Borromean windows of AABB and its parts, in hollow wells

Particles move in the three-dimensional continuum at zero total momentum, with H = Σkᵢpᵢ² + gΣxᵢⱼ v(rᵢⱼ), p = −i∇ and v(r) = −r exp(−r). Here k = ħ²/2m is 1 for A and 1/5 for B, and x is 0 for AA, 1 for AB and 0.17 for BB. Like particles are bosons. For AAB, ABB and AABB, numbered as written, bound the critical g above which H has negative spectrum. Which can be bound while none of their parts is?

Bounds are rounded outwards (lower ones down, upper ones up), which can only narrow a proved window. The table's ratios come from the printed bounds, and are also rounded outwards.

Counting nodes at zero energy shows that p² + gv first binds at g₀ ∈ [0.67668, 0.67669]. So a pair binds at g₀(kᵢ + kⱼ)/x, which is in [0.8120, 0.8121] for AB and [1.5921, 1.5923] for BB.
If the kinetic energy T is at least Σaᵢⱼpᵢⱼ², with each pᵢⱼ conjugate to rᵢⱼ, then H ≥ 0 for g ≤ g₀ min(a/x). The naive shares (kᵢ + kⱼ)/(number of bodies − 1) drop each pair's overall motion, and Hall and Post's (kᵢ + kⱼ)(mᵢ + mⱼ)/Σm do not. Better still, take a simplex with squared edges Dᵢⱼ, put (Dⱼₗ − Dᵢₗ)/2Dᵢⱼ of each spectator's pₗ into pᵢⱼ, match T whenever pᵢ = −pⱼ and the rest vanish, and tune D until a is nearly proportional to x. Shares and their equations are exact rationals, used unrounded, and decimals of a/x are rounded down. In the other direction, a trial state has negative energy above g = ⟨T⟩/⟨−Σxv⟩.

AAB. For AB, the naive a/x = 3/5 gives 0.4060, and Hall and Post's 36/35 gives 0.6960. Edges D₁₂ = 64 and D₁₃ = 35 give p₁₂ = (p₁ − p₂)/2 and p₁₃ = (p₁ − p₃)/2 − (29/70)p₂. Matching needs
a₁₂ + (2048/1225) a₁₃ = 2
(1/4) a₁₂ + (1234/1225) a₁₃ = 6/5
so T = (26/1805) p₁₂² + (1715/1444) (p₁₃² + p₂₃²). Now a/x ≥ 1.187, and nothing binds up to 0.8032. A Gaussian with ⟨r²⟩ ≈ (59.5, 32.5) has ⟨T⟩ ≤ 0.1652 and ⟨Σxv⟩ ≤ −0.1390, so its energy is negative from g = 1.1885.

ABB. For AB and BB, the naive a/x = (3/5, 20/17) gives 0.4060, and Hall and Post's (0.6545, 2.139) gives 0.4428. Edges D₁₂ = 31 and D₂₃ = 24 give p₁₂ = (p₁ − p₂)/2 − (7/62)p₃ and p₂₃ = (p₂ − p₃)/2. Matching needs
1.3757 a₁₂ + (1/4) a₂₃ ≈ 1.2
0.2997 a₁₂ + a₂₃ ≈ 0.4
so T = 0.84568 (p₁₂² + p₁₃²) + 0.14656 p₂₃². Now a/x ≥ (0.8456, 0.8621), and nothing binds up to 0.5722. A Gaussian with ⟨r²⟩ ≈ (33.2, 26.2) has ⟨T⟩ ≤ 0.1271 and ⟨Σxv⟩ ≤ −0.1503, so its energy is negative from g = 0.8457.

AABB. For AB and BB, the naive a/x = (2/5, 0.7843) gives 0.2706, and Hall and Post's (3/5, 1.960) gives 0.4060. Edges D₁₂ = 125, D₁₃ = 77 and D₃₄ = 46 give p₁₂ = (p₁ − p₂)/2, p₁₃ = (p₁ − p₃)/2 − (24/77)p₂ − (31/154)p₄ and p₃₄ = (p₃ − p₄)/2. Matching needs
a₁₂ + 2.6354 a₁₃ ≈ 2
(1/4) a₁₂ + 1.5395 a₁₃ + (1/4) a₃₄ ≈ 1.2
0.3569 a₁₃ + a₃₄ ≈ 0.4
so T ≈ 0.002025 p₁₂² + 0.7581 (p₁₃² + p₁₄² + p₂₃² + p₂₄²) + 0.1294 p₃₄². Now a/x ≥ (0.7581, 0.7613), and nothing binds up to 0.5129. A Gaussian with ⟨r²⟩ ≈ (54.1, 33.5, 20.7) has ⟨T⟩ ≤ 0.2178 and ⟨Σxv⟩ ≤ −0.2873, so its energy is negative from g = 0.7581.

Sums of correlated Gaussians (their number and time in brackets) give upper bounds. A cluster also has negative spectrum once any part of it does, which gives the better upper bound 0.8121 for AAB (from AB). The last column is the critical g relative to the g at which one of the cluster's pairs first binds, so it is at most 1.
cluster | critical g ≥ | ≤, small basis | ≤, large basis | ratio
AAB | 0.8032 | 0.8145 (8, 0.1 s) | 0.8124 (32, 0.9 s) | [0.989, 1.000]
ABB | 0.5722 | 0.6845 (8, 0.1 s) | 0.6819 (32, 1.3 s) | [0.704, 0.840]
AABB | 0.5129 | 0.6256 (10, 0.3 s) | 0.6239 (48, 11 s) | [0.631, 0.769]
For AAB no window below the pair's 0.8120 is proved. ABB is bound with no bound part for 0.6819 < g ≤ 0.8120. AABB has negative spectrum before any pair does, but ABB is only excluded up to 0.5722, so which of them binds first is undecided.